Proving Temple's hypothesis for ¹Σg⁺, ³Σu⁺ and ¹Σu⁺ in Li₂H₂⁶⁺ (line, R = 1.25 bohr)

Two electrons move in the continuum around fixed nuclei: Li(1), H(1), H(2) and Li(2) lie on a line in that order, with spacing R, where R = 1.25. In atomic units Ĥ = h₁ + h₂ + 1/r₁₂, with h = −∇²/2 − 3/r_Li(1) − 1/r_H(1) − 1/r_H(2) − 3/r_Li(2). Energies omit the nuclear repulsion, 1/1.25 + 2·3/1.25 + 2·3/2.5 + 9/3.75 = 10.4. The point group is D∞h, of whose rotations about the z axis only multiples of 45° are used to sort the states. In each of the sectors ¹Σg⁺ (totally symmetric), ³Σu⁺ (transforming like z) and ¹Σu⁺, the levels are E₀ ≤ E₁ ≤ …, with each multiplet counted once. How much repulsion must a bound on E₁ keep for Temple's inequality to bound E₀?

Bounds are rounded outwards (lower ones and ρ down, upper ones up). Gaps and widths come from the printed numbers, and the gaps are rounded up.

For a normalized ψ of K symmetrized correlated Gaussians, λ = ⟨Ĥ⟩ is an upper bound and r = (Ĥ − λ)ψ is the residual. If λ < ρ ≤ E₁, then (Ĥ − E₀)(Ĥ − ρ) ≥ 0, which gives Temple's E₀ ≥ λ − ‖r‖²/(ρ − λ). Even with half its kinetic energy, h is certified to stay above −14. So with T the electrons' kinetic energy and any s > 0, Ĥ + c ≥ (T + s)/2 for c = 28 + s/2. Dividing the product by Ĥ + c discounts the residual's short wavelengths, and gives the weighted bound E₀ ≥ λ − μ(ρ + c)/(ρ − λ) for a certified μ ≥ 2⟨r|(T + s)⁻¹|r⟩. Both norms are rounded up far enough to cover the rounding of λ.

The states of h below −1.42 are counted by the eigenvalues above 1 of its Birman–Schwinger kernel. Expanding that in 2024 Sturmians, with a bound on the rest, shows that eigenvalue number 30 is at most 0.977, so there are only 29: 6×σg + 5×σu + 3×πu + 3×πg + δg + δu + φu. Gaussian orbitals |i⟩ approximate those, and 2×πu + 3×σg + 3×σu + πg more, marked °, allow for correlation. Bounds on their residuals prove h ≥ Σ eᵢ|i⟩⟨i| − 1.42(1 − P), where P projects on all 41. These are the main ones used below, with their radius about the centre of charge, their mean inverse distance from each kind of centre (which shows where they sit) and their e:

orbital | √⟨r²⟩ | ⟨1/r_Li(1)⟩ | ⟨1/r_H(1)⟩ | e
1σg | 1.90 | 1.60 | 0.64 | −6.544
1σu | 1.90 | 1.62 | 0.63 | −6.535
2σg | 1.15 | 0.64 | 1.21 | −4.397
2σu | 1.50 | 0.74 | 1.06 | −3.439
3σg | 2.6 | 0.50 | 0.49 | −2.630
3σu | 2.9 | 0.55 | 0.41 | −2.519
5σg | 2.3 | 0.61 | 0.59 | −1.864
8σg° | 2.4 | 1.00 | 0.76 | −0.889
7σu° | 2.8 | 0.89 | 0.56 | −0.370
8σu° | 2.0 | 1.57 | 0.67 | 0.003

Without repulsion a configuration has its bare energy, the sum of its e. A state with an electron outside P is only known to lie above −6.544 − 1.42 = −7.964, a ceiling on every bound from these orbitals. Bazley's projection restores part of the repulsion: by Cauchy–Schwarz, 1/r₁₂ is at least the operator that is (Q r₁₂ Q)⁻¹ on a set Q of configurations and 0 elsewhere, so that replacement lowers every level. A bound is set either by an eigenvalue of the matrix inside Q or by something left outside. Q starts from the lowest two configurations. Each later step adds the lowest one outside if that holds the bound down, and otherwise the one that gains most at that step. The first few give a certificate: with their bare energies D on a diagonal and a rounded matrix M ≥ Q r₁₂ Q, completing squares in D + M⁻¹ − x leaves as many negative ones as there are eigenvalues below x. That is done with the exact M⁻¹ and shown rounded, without terms under 0.0005, and rounding M and x can leave it a little below the table's row for the same configurations. The conclusions use each table's last row, and not these short certificates. Each table also shows how far below λ the two bounds on E₀ fall with that ρ, rounded up.

¹Σg⁺ has 9·10/2 (σg⊗σg) + 8·9/2 (σu⊗σu) + 5·6/2 (πu⊗πu) + 4·5/2 (πg⊗πg) + 1·2/2 (δg⊗δg) + 1·2/2 (δu⊗δu) + 1·2/2 (φu⊗φu) = 109 configurations. With K = 128 (24 s), λ = −12.7936986, ‖r‖² = 0.441, s = 5, c = 30.5 and μ = 1.67×10⁻⁶.

added to Q | its bare energy | ρ set by | ρ | ρ − λ | Temple gap | weighted gap
nothing |  | (1σu)² | −13.070 | −0.2763014 | no bound | no bound
(1σg)² | −6.544 − 6.544 = −13.088 | Q's matrix | −12.635 | 0.1586986 | 2.78 | 0.0001880
(1σu)² | −6.535 − 6.535 = −13.070 | Q's matrix | −11.740 | 1.0536986 | 0.419 | 0.0000298
1σg 2σg | −6.544 − 4.397 = −10.941 | Q's matrix | −11.726 | 1.0676986 | 0.414 | 0.0000294
1σu 2σu | −6.535 − 3.439 = −9.974 | Q's matrix | −11.714 | 1.0796986 | 0.409 | 0.0000291
1σu 3σu | −6.535 − 2.519 = −9.054 | Q's matrix | −11.704 | 1.0896986 | 0.405 | 0.0000289
1σg 3σg | −6.544 − 2.630 = −9.174 | Q's matrix | −11.690 | 1.1036986 | 0.400 | 0.0000285
all 109 |  | Q's matrix | −11.544 | 1.2496986 | 0.353 | 0.0000254

In this order it takes one configuration to lift ρ above λ. For the first three, with x = −11.751:

rows of M | rows of M⁻¹, to four decimals | diagonal of D + M⁻¹ − x
2.22  −1.46  0.09 | 0.7979  0.5311  0.0455 | −0.5391
−1.46  2.22  −0.31 | 0.5311  0.8137  0.1002 | −0.5053
0.09  −0.31  2.04 | 0.0455  0.1002  0.5034 | 1.3134

The quadratic form is about 1.313(v₃ + 0.035v₁ + 0.076v₂)² − 0.541(v₁ − 0.976v₂)² + 0.0019v₂². Outside Q nothing is below 1σu 2σu at −9.974, so E₁ ≥ −11.751, against the table's −11.726.

³Σu⁺ has 9·8 (σg⊗σu) + 5·4 (πu⊗πg) + 1·1 (δg⊗δu) = 93 configurations. With K = 128 (21 s), λ = −12.7936243, ‖r‖² = 0.433, s = 5, c = 30.5 and μ = 1.39×10⁻⁶.

added to Q | its bare energy | ρ set by | ρ | ρ − λ | Temple gap | weighted gap
nothing |  | 1σu 2σg | −10.932 | 1.8616243 | 0.233 | 0.0000147
1σg 1σu | −6.544 − 6.535 = −13.079 | 1σu 2σg | −10.932 | 1.8616243 | 0.233 | 0.0000147
1σu 2σg | −6.535 − 4.397 = −10.932 | Q's matrix | −10.453 | 2.3406243 | 0.185 | 0.0000120
1σg 2σu | −6.544 − 3.439 = −9.983 | Q's matrix | −10.433 | 2.3606243 | 0.184 | 0.0000119
2σg 2σu | −4.397 − 3.439 = −7.836 | Q's matrix | −10.427 | 2.3666243 | 0.183 | 0.0000118
2σg 3σu | −4.397 − 2.519 = −6.916 | Q's matrix | −10.425 | 2.3686243 | 0.183 | 0.0000118
2σg 7σu° | −4.397 − 0.370 = −4.767 | Q's matrix | −10.423 | 2.3706243 | 0.183 | 0.0000118
all 93 |  | Q's matrix | −10.413 | 2.3806243 | 0.182 | 0.0000118

Dropping the repulsion already gives ρ > λ. For the first three, with x = −10.436:

rows of M | rows of M⁻¹, to four decimals | diagonal of D + M⁻¹ − x
3.68  −0.28  0.26 | 0.2757  0.0292  −0.0242 | −2.3673
−0.28  2.12  −0.63 | 0.0292  0.5187  0.1451 | 0.0227
0.26  −0.63  2.20 | −0.0242  0.1451  0.4990 | 0.9520

The quadratic form is about −2.367(v₁ − 0.012v₂ + 0.010v₃)² + 0.952(v₃ + 0.152v₂)² + 0.0010v₂². Outside Q nothing is below 1σu 3σg at −9.165, so E₁ ≥ −10.436, against the table's −10.433.

¹Σu⁺ has 9·8 (σg⊗σu) + 5·4 (πu⊗πg) + 1·1 (δg⊗δu) = 93 configurations. With K = 256 (77 s), λ = −11.4062807, ‖r‖² = 0.291, s = 5, c = 30.5 and μ = 2.11×10⁻⁶.

added to Q | its bare energy | ρ set by | ρ | ρ − λ | Temple gap | weighted gap
nothing |  | 1σu 2σg | −10.932 | 0.4742807 | 0.614 | 0.0000871
1σg 1σu | −6.544 − 6.535 = −13.079 | 1σu 2σg | −10.932 | 0.4742807 | 0.614 | 0.0000871
1σu 2σg | −6.535 − 4.397 = −10.932 | Q's matrix | −10.423 | 0.9832807 | 0.296 | 0.0000431
1σg 2σu | −6.544 − 3.439 = −9.983 | Q's matrix | −10.390 | 1.0162807 | 0.287 | 0.0000418
1σu 5σg | −6.535 − 1.864 = −8.399 | Q's matrix | −10.388 | 1.0182807 | 0.286 | 0.0000417
1σg 8σu° | −6.544 + 0.003 = −6.541 | Q's matrix | −10.386 | 1.0202807 | 0.286 | 0.0000416
1σu 8σg° | −6.535 − 0.889 = −7.424 | Q's matrix | −10.382 | 1.0242807 | 0.285 | 0.0000415
all 93 |  | Q's matrix | −10.365 | 1.0412807 | 0.280 | 0.0000409

Dropping the repulsion already gives ρ > λ. For the first three, with x = −10.391:

rows of M | rows of M⁻¹, to four decimals | diagonal of D + M⁻¹ − x
0.748  −0.158  −0.095 | 1.3815  0.1452  0.1100 | −1.3065
−0.158  2.032  −0.698 | 0.1452  0.5703  0.1948 | 0.0293
−0.095  −0.698  2.114 | 0.1100  0.1948  0.5423 | 0.9503

The quadratic form is about −1.306(v₁ − 0.111v₂ − 0.084v₃)² + 0.960(v₃ + 0.216v₂)² + 0.0008v₂². Outside Q nothing is below 1σu 3σg at −9.165, so E₁ ≥ −10.391, against the table's −10.390.

Below, E₀ is enclosed by λ and the smallest gap. Separate Ritz calculations bound E₁ from above. The width of E₀'s enclosure is given relative to the ionization energy (the ion's ground energy, from a separate trial function, less this level's upper bound: −6.540 + 12.793 = 6.253 for ¹Σg⁺, −6.540 + 12.793 = 6.253 for ³Σu⁺, −6.540 + 11.406 = 4.866 for ¹Σu⁺).

sector | leading configurations of E₀ → E₁ (uncertified) | E₀ | width | E₁ | E₁ − E₀
¹Σg⁺ | (1σg)² (50%) → (1σu)² (47%) | [−12.7937240, −12.7936986] | 0.00041% | [−11.544, −11.405] | [1.249, 1.389]
³Σu⁺ | 1σg 1σu (over 99%) → 1σu 2σg (97%) | [−12.7936361, −12.7936243] | 0.00019% | [−10.413, −10.403] | [2.380, 2.391]
¹Σu⁺ | 1σg 1σu (94%) → 1σu 2σg (89%) | [−11.4063216, −11.4062807] | 0.00084% | [−10.365, −10.338] | [1.041, 1.069]

The second Ritz value of ψ's Gaussians, −11.389 in ¹Σg⁺ and −10.396 in ³Σu⁺, is above E₁ and would be a false ρ. The lowest triplet is ³Σu⁺, as the same methods give ³Σg⁺ ≥ −10.427, ³Πu ≥ −9.287, ³Πg ≥ −9.278 and at least −8.305 in every other sector.